Gap at charge neutrality of a Dirac cone in a rectangular superlattice with plane group pm

In the infinite plane, H = σ·p + U + mσz with p = −i∇ and

U = 0.3 C₁ − 0.2 C₂ − 0.2 C₃
m = 0.2
C₁ = cos x
C₂ = cos y
C₃ = cos x sin y

The coordinates are the phases of the reciprocal basis vectors b₁ and b₂, the second anticlockwise of the first, and energies are in units of ħ|b₁| times the cone's velocity. Reciprocal vectors G = (h, j) have integer entries, and |G|² = h² + 2j². Number the bands in order as …, −1, 1, …, continuing from the bare cones. Bound Δ = min E₁(k) − max E₋₁(k). Γ is the point k = 0.

Bounds, including those on ‖W‖ and |k| below, are rounded outwards (lower ones down, upper ones up). Percentages and bounds on Δ come from the printed numbers.

Subdivision bounds the two entries of W = U + mσz: −0.39 ≤ 0.2 + 0.3 C₁ − 0.2 C₂ − 0.2 C₃ ≤ 0.79 and −0.79 ≤ −0.2 + 0.3 C₁ − 0.2 C₂ − 0.2 C₃ ≤ 0.39. So ‖W‖ ≤ 0.79.

H has no lowest level, so a truncated matrix A gives no bound by itself. In the window |E| < 0.81, and for |k| ≤ 0.867, an omitted wave keeps a margin d = |G| − 0.867 − 0.79 − 0.81. If every d is positive, the omitted block of H − E has an inverse between ±1/d, even while W is being switched on. So by the Schur complement, with N states kept, bands −1 and 1 lie between levels N/2 and N/2 + 1 of A − R and the same levels of A + R, where R = Σ W|p⟩⟨p|W/d over the omitted states. A bound counts only if it falls inside the window. Where a coarse search puts the edges:

states | least d | E₋₁ at (0, 0), in A | certified | E₁ at (0, 0), in A | certified
22 | (√6 − 0.867) − 1.6 ≈ −0.02 | −0.1768 | no bound | 0.1768 | no bound
46 | (√11 − 0.867) − 1.6 ≈ 0.85 | −0.17663 | [−0.17666, −0.17660] | 0.17663 | [0.17660, 0.17666]

In A, E₋₁ is too low with 22 states, and E₁ is too high with 22 states. The lattice's symmetries, with the spin turned to match and time reversed for each reflection, leave 1/2 of the zone, a quadrilateral with corners X = (1/2, 0), X′ = (−1/2, 0), S = (1/2, 1/2) and S′ = (−1/2, 1/2).

k | bare cones | E₋₁ | E₁
(0, 0) | 0, 0 | [−0.177, −0.176] | [0.176, 0.177]
X | −0.50, 0.50 | [−0.467, −0.466] | [0.466, 0.467]
(0, 1/2) | −0.71, 0.71 | [−0.641, −0.640] | [0.640, 0.641]
S | −0.87, 0.87 | [−0.701, −0.698] | [0.698, 0.701]

A is affine in k. On a triangle, the top Ritz value of A + R in the centre's states up to band −1 is convex, and so greatest at a corner. Six triangles give E₋₁ ≤ −0.141, as the four worst cells each keep the better bound that the same test gave on a larger cell, from which they were cut:

corners | top Ritz value there | bound kept from a larger cell
(0, 0), X′, (−1/4, 1/8) | −0.101, −0.447, −0.317 | −0.141 on X, X′, (0, 1/4)
(0, 0), (−1/4, 1/8), (0, 1/4) | −0.122, −0.298, −0.325 | −0.141 on X, X′, (0, 1/4)
(0, 1/4), X′, S′ | −0.275, −0.347, −0.639 | –
(1/4, 1/8), (0, 0), (0, 1/4) | −0.299, −0.122, −0.325 | −0.141 on X, X′, (0, 1/4)
X, (0, 0), (1/4, 1/8) | −0.447, −0.101, −0.317 | −0.141 on X, X′, (0, 1/4)
X, S, S′ | −0.192, −0.642, −0.427 | –

For E₁, add to A − R a large multiple of the projector on the centre's states up to band −1. By its rank, the least eigenvalue is still at most the level that bounds E₁. That is concave, and so least at a corner. Six triangles give E₁ ≥ 0.137, as the four worst cells each keep the better bound that the same test gave on a larger cell, from which they were cut:

corners | least eigenvalue there | bound kept from a larger cell
(0, 0), X′, (−1/4, 1/8) | 0.101, 0.446, 0.317 | 0.137 on X, X′, (0, 1/4)
(0, 0), (−1/4, 1/8), (0, 1/4) | 0.121, 0.298, 0.325 | 0.137 on X, X′, (0, 1/4)
(0, 1/4), X′, S′ | 0.275, 0.345, 0.638 | –
(1/4, 1/8), (0, 0), (0, 1/4) | 0.299, 0.121, 0.325 | 0.137 on X, X′, (0, 1/4)
X, (0, 0), (1/4, 1/8) | 0.447, 0.101, 0.317 | 0.137 on X, X′, (0, 1/4)
X, S, S′ | 0.188, 0.640, 0.421 | –

Conversely, E₋₁ ≥ −0.17666 at Γ and E₁ ≤ 0.17666 there too, so Δ ≤ 0.35332. The slack is the distance to that, as a share of its size. Now bisect the worst cell repeatedly, each half keeping its parent's bound if that is better.

triangles | max E₋₁ ≤ | min E₁ ≥ | Δ ≥ | slack | time
6 + 6 | −0.141 | 0.137 | 0.278 | 21% | 59 ms
24 + 24 | −0.171 | 0.171 | 0.342 | 3.2% | 0.3 s
100 + 100 | −0.17660 | 0.17660 | 0.35320 | 0.034% | 1.1 s

So 0.35320 ≤ Δ ≤ 0.35332. Discarding the cells whose bounds rule them out puts the maximum within 0.012 of Γ and the minimum within 0.012 of Γ, up to symmetry.